An exciton in a dielectric quantum well

Both carriers lie in the midplane of a slab of width L = 0.5, with 3/2 times its surroundings' permittivity, so v = 1/r + 2Σ 0.2ⁿ/√(r² + 0.25n²) over n ≥ 1. In excitonic units the relative motion in the continuum plane has H = −½∇² + V, with V = −v. Enclose E, the third level with angular momentum m = 1.

Bounds are rounded outwards (lower ones down, upper ones up), and coefficients so as to lower each tangent and raise the parabola. Gaps and percentages come from the printed numbers.

On radial functions, with measure r dr, H = −½(d²/dr² + (1/r)d/dr) + 0.5/r² + V. Near 0, v ≈ 1/r + 0.8926, and far out v ≈ 1.5/r − (15/128)/r³. Since V ≥ −1.5/r, the Coulomb level with two nodes, n = 7/2, gives E ≥ −1.5²/(2·3.5²) = −9/98. V is convex in 1/r, so it lies above its tangent at r = 8.2, −0.0005 − 1.495/r. Hence E ≥ −0.0005 − 1.495²/(2·3.5²) ≥ −0.0918. V is concave in r², so it lies below the parabola −0.0899 + 0.00004799r² that touches at r = 25. Its frequency is ω = √0.00009598, so E ≤ −0.0899 + 6ω ≤ −0.0311.

Some values, each from the unrounded v:
r | r·v | V | tangent | parabola
0.4 | 1.28 | −3.21 | −3.74 | −0.0899
1 | 1.42 | −1.42 | −1.50 | −0.0899
3 | 1.49 | −0.496 | −0.499 | −0.0895
6 | 1.50 | −0.249 | −0.250 | −0.0882
9 | 1.50 | −0.167 | −0.167 | −0.0860
10 | 1.50 | −0.150 | −0.150 | −0.0851
20 | 1.50 | −0.0750 | −0.0753 | −0.0707
30 | 1.50 | −0.0500 | −0.0503 | −0.0467
60 | 1.50 | −0.0250 | −0.0254 | 0.0829

Temple's E ≥ ⟨H⟩ − variance/(ρ − ⟨H⟩) needs a floor ρ under all but three levels of m = 1. The tangent at r = 13, with n = 9/2, gives −0.0002 − 1.498²/(2·4.5²) ≥ −0.0557. That is used as ρ.

Lehmann's and Ritz's bounds from r (1 + (α − 2/3)r)exp(−αr), with a geometric sequence of α chosen afresh in each row. The moments (uncertified) are Ritz's, and the variance is that of the mixture with the highest Temple bound. Gaps are relative to the binding at the best upper bound.
functions | first α | ratio | ⟨r⟩ | ⟨v⟩ | variance | lower | upper | gap/binding | seconds, given the α
3 | 0.39 | 1.3 | 12.6 | 0.162 | 2.7e-4 | −0.0967 | −0.0881 | 0.097 | 0.2
4 | 0.3 | 1.5 | 13.5 | 0.165 | 7.1e-5 | −0.0895 | −0.0876 | 0.021 | 0.02
5 | 0.4 | 1.3 | 12.3 | 0.176 | 7.1e-6 | −0.08894 | −0.08872 | 0.0025 | 0.03
7 | 0.3 | 1.3 | 12.4 | 0.174 | 2.6e-6 | −0.088771 | −0.088749 | 2.5e-4 | 0.03
10 | 0.3 | 1.3 | 12.4 | 0.174 | 2.8e-7 | −0.0887530 | −0.0887505 | 2.8e-5 | 0.04
14 | 0.4 | 1.2 | 12.4 | 0.174 | 9.6e-10 | −0.0887507599 | −0.0887507504 | 1.1e-7 | 0.06

So −0.0887507599 ≤ E ≤ −0.0887507504. Half of the variance comes from r < 1.1 with three functions, and from r < 22 with 14. Relative to the binding energy, the earlier lower bounds fall short of the best upper one by 3.5% (Coulomb) and 3.4% (tangent).

Varying L:
L | tangent | parabola | lower | upper
0.175 | −0.092 | −0.0311 | −0.091065 | −0.091055
0.35 | −0.0919 | −0.0311 | −0.089823 | −0.089816
0.5 | −0.0918 | −0.0311 | −0.088751 | −0.088750
0.7 | −0.0916 | −0.0311 | −0.087426 | −0.087422
1.4 | −0.0906 | −0.031 | −0.083657 | −0.083655